A wire network of seven cells at flux 1/5 per square

1 · 2 ·
3 4 5 5
4 4 5 ·
6 7 · ·

Equal digits mark the unit squares of one cell, and thin wires follow the cells' outlines. With f = 1/5 flux quanta per square, bound the lowest eigenvalue λ of (−i d/ds − a)², where a is the vector potential along a wire and junctions are Kirchhoff. In a superconductor, λ sets the Little–Parks shift of Tc.

Bounds are rounded outwards (lower ones down, upper ones up). Percentages come from the printed bounds.

From the picture's lower left corner, the junctions are at A(0, 3), B(1, 3), C(2, 3), D(3, 3), E(0, 2), F(0, 1), G(1, 1), H(2, 1), I(1, 0). A ring of length P whose flux is δ from an integer costs at least (2πδ/P)². Share out each wire's kinetic energy among rings:

cells enclosed | wires | P | flux | level | share | share×level ≥
1 | AB AB′ | 4 | 1/5 | π²/100 | 7/12 | 0.0575
2 | CD CD′ | 4 | 1/5 | π²/100 | 1/2 | 0.0493
4 | BC BE CH EF FG GH | 8 | 3/5 | π²/100 | 1/3 | 0.0328
5 | CD CH DH | 8 | 3/5 | π²/100 | 5/12 | 0.0411
6 | FG FI GI | 4 | 1/5 | π²/100 | 1/6 | 0.0164
7 | GH GI HI | 4 | 1/5 | π²/100 | 1/3 | 0.0328
1, 3 | AB′ AE BE | 6 | 2/5 | 4π²/225 | 1/4 | 0.0438
6, 7 | FG FI GH HI | 6 | 2/5 | 4π²/225 | 1/6 | 0.0292
2, 3, 4, 5 | AB AE BC CD′ DH EF FG GH | 14 | 8/5 | 4π²/1225 | 1/12 | 0.0026
2, 4, 5, 6 | BC BE CD′ DH EF FI GH GI | 16 | 8/5 | π²/400 | 1/12 | 0.0020
2, 4, 5, 7 | BC BE CD′ DH EF FG GI HI | 16 | 8/5 | π²/400 | 1/4 | 0.0061
4, 5, 6, 7 | BC BE CD DH EF FI HI | 14 | 8/5 | 4π²/1225 | 1/12 | 0.0026
1, 3, 4, 6, 7 | AB′ AE BC CH EF FI HI | 12 | 7/5 | π²/225 | 1/6 | 0.0073

No wire's shares may exceed 1 in all, and each wire collects share×level from every ring through it. The phase θ is for later.

wire | cells beside it | ℓ | θ = 2πf∫x dy | share used | cost per probability
AB | 1, 3 | 1 | 0 | 2/3 | 0.0575 + 0.0026 = 0.0601
AB′ | 1 | 3 | −2π/5 | 1 | 0.0575 + 0.0438 + 0.0073 = 0.1086
AE | 3 | 1 | 0 | 1/2 | 0.0438 + 0.0026 + 0.0073 = 0.0537
BC | 4 | 1 | 0 | 1 | 0.0328 + 0.0026 + 0.0020 + 0.0061 + 0.0026 + 0.0073 = 0.0534
BE | 3, 4 | 2 | −2π/5 | 1 | 0.0328 + 0.0438 + 0.0020 + 0.0061 + 0.0026 = 0.0873
CD | 2, 5 | 1 | 0 | 1 | 0.0493 + 0.0411 + 0.0026 = 0.0930
CD′ | 2 | 3 | −2π/5 | 11/12 | 0.0493 + 0.0026 + 0.0020 + 0.0061 = 0.0600
CH | 4, 5 | 2 | −8π/5 | 11/12 | 0.0328 + 0.0411 + 0.0073 = 0.0812
DH | 5 | 5 | −14π/5 | 11/12 | 0.0411 + 0.0026 + 0.0020 + 0.0061 + 0.0026 = 0.0544
EF | 4 | 1 | 0 | 1 | 0.0328 + 0.0026 + 0.0020 + 0.0061 + 0.0026 + 0.0073 = 0.0534
FG | 4, 6 | 1 | 0 | 1 | 0.0328 + 0.0164 + 0.0292 + 0.0026 + 0.0061 = 0.0871
FI | 6 | 2 | 0 | 2/3 | 0.0164 + 0.0292 + 0.0020 + 0.0026 + 0.0073 = 0.0575
GH | 4, 7 | 1 | 0 | 1 | 0.0328 + 0.0328 + 0.0292 + 0.0026 + 0.0020 = 0.0994
GI | 6, 7 | 1 | −2π/5 | 5/6 | 0.0164 + 0.0328 + 0.0020 + 0.0061 = 0.0573
HI | 7 | 2 | −4π/5 | 1 | 0.0328 + 0.0292 + 0.0061 + 0.0026 + 0.0073 = 0.0780

The cheapest wire bounds the whole, so λ ≥ 0.0534, set by BC and EF. From above, London's trial state has constant modulus. If its phase winds (0, 0, 0, 1, 1, 0, 0) times around the cells, its loop currents 2πj obey Kirchhoff's equations, with lengths as resistances and winding − flux as the source:

4j₁ − j₃ = −1/5
4j₂ − j₅ = −1/5
−j₁ + 4j₃ − 2j₄ = −1/5
−2j₃ + 8j₄ − 2j₅ − j₆ − j₇ = 1 − 3/5
−j₂ − 2j₄ + 8j₅ = 1 − 3/5
−j₄ + 4j₆ − j₇ = −1/5
−j₄ − j₆ + 4j₇ = −1/5

Thus j ≈ (−0.0615, −0.0362, −0.0459, 0.0389, 0.0552, −0.0537, −0.0537), and Σj×(right side) ≈ 0.08784. Times 4π², over the total length 27, this gives λ ≤ 0.1285. The windings (0, 0, 0, 1, 0, 0, 0) give the next-lowest value, 0.1727.

Solving on each wire gives an exact count. The levels below k² number Σ⌊kℓ/π⌋ plus the negative pivots of the Hermitian matrix with diagonal Σ cot kℓ and off-diagonals −Σexp(iθ)/sin kℓ.

Here every kℓ is below π, so only the pivots count.

k | pivots, A to I | count
0.3509 | 6.03, 5.25, 5.61, 1.00, 3.40, 4.16, 6.16, 2.27, 0.0011 | 0
0.351 | 6.03, 5.25, 5.60, 0.999, 3.40, 4.15, 6.16, 2.27, −0.0058 | 1

The count gives 0.123130 ≤ λ ≤ 0.123201. The rings reach 43% of that upper bound, and London's exceeds it by 4.3%.

The three methods at this and other fields:

flux f | rings' bound, best shares | λ | London's bound | windings
1/20 | 0.0147 | 0.0275 to 0.0276 | 0.0278 | (0, 0, 0, 0, 0, 0, 0)
1/10 | 0.0380 | 0.0850 to 0.0851 | 0.103 | (0, 0, 0, 1, 0, 0, 0)
1/5 | 0.0575 | 0.123130 to 0.123201 | 0.129 | (0, 0, 0, 1, 1, 0, 0)
3/10 | 0.0281 | 0.138 to 0.139 | 0.231 | (0, 0, 0, 1, 1, 0, 0)
2/5 | 0.0556 | 0.189 to 0.190 | 0.389 | (0, 0, 1, 1, 1, 0, 1)
1/2 | 0.106 | 0.212 to 0.213 | 0.421 | (0, 0, 1, 1, 2, 0, 1)